Making a bootstrap see the offset charge of a Cooper-pair box with Josephson energy −0.5 cos φ − 0.25 cos 2φ

An island has H = 4(n − g)² + V in units of e²/2C, with V = −0.5 cos φ − 0.25 cos 2φ and offset charge g = 0.25. The phase has period 2π, and n = −i d/dφ counts Cooper pairs, with no cut-off. Bound the ground energy E₀.

Bounds, including those on the charging energy, ε and the shift, are rounded outwards (lower ones down, upper ones up). Gaps and percentages come from the printed numbers.

The charging energy is 4n² − 2n + 0.25. With u = exp(iφ), n − g has the same commutators as n, so squares alone can't prove more than the ground energy at g = 0. But charges are integers, which makes P = n(n − 1) nonnegative.

Subtracting
  1.8n(n − 1)
leaves the charging energy 2.2n² − 0.2n + 0.25, which is at least 0.2454 for all real n. Its offset can only raise the energy, so E₀ ≥ 0.2454 + min ε, where ε is the local energy of any exp F under 2.2n² + V. Take
  F = 0.23 cos φ + 0.02 cos 2φ
  ∂F = −0.23 sin φ − 0.04 sin 2φ
  ε = −0.05995 − 0.01424 cos φ − 0.01581 cos 2φ + 0.02024 cos 3φ + 0.00176 cos 4φ
A sum of squares proves ε ≥ −0.087, so E₀ ≥ 0.1584. On the charge states −1, 0, 1, 2,
  H = [6.25, −0.25, −0.125, 0; −0.25, 0.25, −0.25, −0.125; −0.125, −0.25, 2.25, −0.25; 0, −0.125, −0.25, 12.25],
and the vector (0.04, 1, 0.13, 0.01) gives E₀ ≤ 0.2060.

Level L imposes ⟨O†O⟩ ≥ 0 on products of up to L of V's exponentials, or up to L − 1 and one charge, and ⟨O†PO⟩ ≥ 0 on products of up to L − 1. The duals are checked exactly. The gap is the distance to the best upper bound, relative to the shift E₀(g) − E₀(0) ≈ 0.239.

L | free moments | lower bound without P | with P | gap | seconds
1 | 8 | −0.049 | 0.161 | 0.18 | 0.02
2 | 20 | −0.034463 | 0.204800 | 6.9×10⁻⁵ | 0.03
3 | 32 | −0.03446141 | 0.20481638 | 4.2×10⁻⁸ | 0.06

A trial state with |n| ≤ 30 gives E₀ ≤ 0.20481639. At g = 0, the last bound without P and a similar trial state put E₀(0) in [−0.03446141, −0.03446140], so the shift lies in [0.23927778, 0.23927780]. At level 2 the heaviest term with P is about 2.0 O†PO, with O ≈ 1 − 0.2u, rounded to tenths and without any smaller terms.

kept at level 2 (selected cases) | lower bound | part of the full gain
no P | −0.0345 | 0%
only ⟨P⟩ ≥ 0 | 0.1819 | 90.4%
everything | 0.2048 | 100%

The last optimum without P has ⟨n⟩ = g and ⟨n(n − 1)⟩ = −0.18, which no integer charge allows.

As the offset varies:

g | E₀, from level 2 and a trial state
0.1 | [0.004174, 0.004180]
0.2 | [0.119355, 0.119369]
0.3 | [0.307653, 0.307664]
0.4 | [0.553372, 0.553406]
0.5 | [0.732190, 0.732224]